Casimir inequalities for a spin-½ Heisenberg strip with two sites and one pentagon per cell

Each cell n ∈ ℤ has spins aₙ and bₙ of length ½ (ħ = 1), and

H = Σₙ [aₙ·bₙ + 2 aₙ·aₙ₊₁ + bₙ·bₙ₊₂].

Bound the ground-state energy per cell, e, in exact rationals by adding angular momenta.

Bounds and percentage ranges are rounded outwards (lower ends down, upper ends up). The gap and percentages come from the printed bounds.

Averaged over n, let x = ⟨aₙ·bₙ⟩, y = ⟨aₙ·aₙ₊₁⟩ and z = ⟨bₙ·bₙ₊₂⟩, so that e = x + 2y + z. A block here is two groups of spins, with one coupling inside each and one between them. The pairs in a group of total length A add up to [A(A + 1) − Σs(s + 1)]/2, and groups of lengths A ≥ B have a scalar product in [−B(A + 1), AB]. A block's lowest level, averaged over its images under the lattice's symmetries, is a linear inequality on the means, and a linear program combines these.

Single bonds give x ≥ −3/4, y ≥ −3/4 and z ≥ −3/4, so e ≥ −3/4 − 3/2 − 3/4 = −3.

Blocks of three spins:
- b₃·(b₁ + a₃) ≥ −½×(1 + 1), so x + z ≥ −1 (the last optimum had −3/2).
- a₂·(a₁ + a₃) ≥ −½×(1 + 1), so y ≥ −1/2 (was −3/4).
Then e = (x + z) + 2y ≥ −1 − 1 = −2. An optimal point is x = −1/2, y = −1/2, z = −1/2.

Blocks of four spins:
- a₂·(a₁ + b₂ + a₃) ≥ −½×(3/2 + 1), so x + 2y ≥ −5/4 (was −3/2).
- b₃·(b₁ + a₃ + b₅) ≥ −½×(3/2 + 1), so x + 2z ≥ −5/4 (was −3/2).
Then e = (1/2)(x + 2y) + (1/2)(x + 2z) + y ≥ −5/8 − 5/8 − 1/2 = −7/4 = −1.75. An optimal point is x = −1/4, y = −1/2, z = −1/2. Such blocks of five or six gain nothing in x, y and z alone.

Bring in the uncoupled p = ⟨aₙ·bₙ₊₁ + bₙ·aₙ₊₁⟩/2 and q = ⟨aₙ·aₙ₊₂⟩, which must cancel in the end:
- With a₁ + b₂ + a₃ of length ½ or 3/2, 3 a₂·(a₁ + b₂ + a₃) + a₁·b₂ + a₁·a₃ + b₂·a₃ is at least −9/4 − 3/4 = −3 or −15/4 + 3/4 = −3, so 3x + 6y + 2p + q ≥ −3.
- b₃·(b₁ + b₅) ≥ −½×(1 + 1), so z ≥ −1/2.
- With b₁ + b₃ of length 0 or 1, −2 a₂·(b₁ + b₃) + b₁·b₃ is at least 0 − 3/4 = −3/4 or −1 + 1/4 = −3/4, so z − 4p ≥ −3/4.
- a₁·a₃ ≤ ½×½, so q ≤ 1/4.
Then e = (1/3)(3x + 6y + 2p + q) + (5/6)z + (1/6)(z − 4p) − (1/3)q ≥ −1 − 5/12 − 1/8 − 1/12 = −13/8 = −1.625. An optimal point is x = −1/4, y = −7/16, z = −1/2, p = 1/16, q = 1/4.

All two-group blocks of up to six among nine consecutive spins (ordered a₁, b₁, a₂, …), with 13 unknowns, give e ≥ −1.6107 from 11 inequalities, a separate certificate that is not printed. The uncoupled p and q were picked with hindsight, by trying subsets of the means in this program's certificate.

From above, take products of blocks in which two groups at full length are coupled to their least total spin. The projection theorem gives the moments, and a bond between blocks has their product. Periods of 1, 2, 3 and 4 cells were searched.
- Single spins, repeated every four cells: point a₁, b₂, a₃, b₃ up and b₁, a₂, a₄, b₄ down. Then x = (−2×1/4 + 2×1/4)/4 = 0, y = −1/4 and z = −1/4, so e ≤ −3/4 = −0.75.
- Pairs, repeated every four cells: couple a₁ with a₂ to a singlet, so that ⟨a₁·a₂⟩ = −3/4; likewise b₁ with b₃; likewise b₂ with b₄; likewise a₃ with a₄. Then x = 0, y = (−2×3/4 + 2×0)/4 = −3/8 and z = (−2×3/4 + 2×0)/4 = −3/8, so e ≤ −9/8 = −1.125.
- Up to five spins: nothing lower was found.

Numerically, locally translation-invariant density matrices on 10 spins certify e ≥ −1.469 (0.4 s for the best cluster tried), and a matrix-product state of bond dimension 32 certifies e ≤ −1.364 (1 s). The gap between the rational bounds −1.6107 (from all two-group blocks) and −9/8 is 0.486, about 36% of |e| ≈ 1.364. By the numerical bounds, the rational lower bound's own error is 29 to 51% of that gap.

The matrix-product state has x = −0.103, y = −0.422, z = −0.417, p = 0.025 and q = 0.161 (uncertified). Its excess over −13/8, which includes its own error, is the sum of each inequality's slack times its multiplier:

inequality | slack | multiplier | product
3x + 6y + 2p + q ≥ −3 | 0.370 | 1/3 | 0.123
z ≥ −1/2 | 0.083 | 5/6 | 0.069
z − 4p ≥ −3/4 | 0.233 | 1/6 | 0.039
q ≤ 1/4 | 0.089 | 1/3 | 0.030

These products, from the rounded means, add up to 0.261.

With coupling J on the x and z bonds, e = Jx + 2y + Jz. Leaving out the uncoupled pairs, the inequalities above give:

J | optimal x, y, z | e ≥
0 to 2 | −1/4, −1/2, −1/2 | −1 − (3/4)J
2 to 8 | −3/4, −1/4, −1/4 | −1/2 − J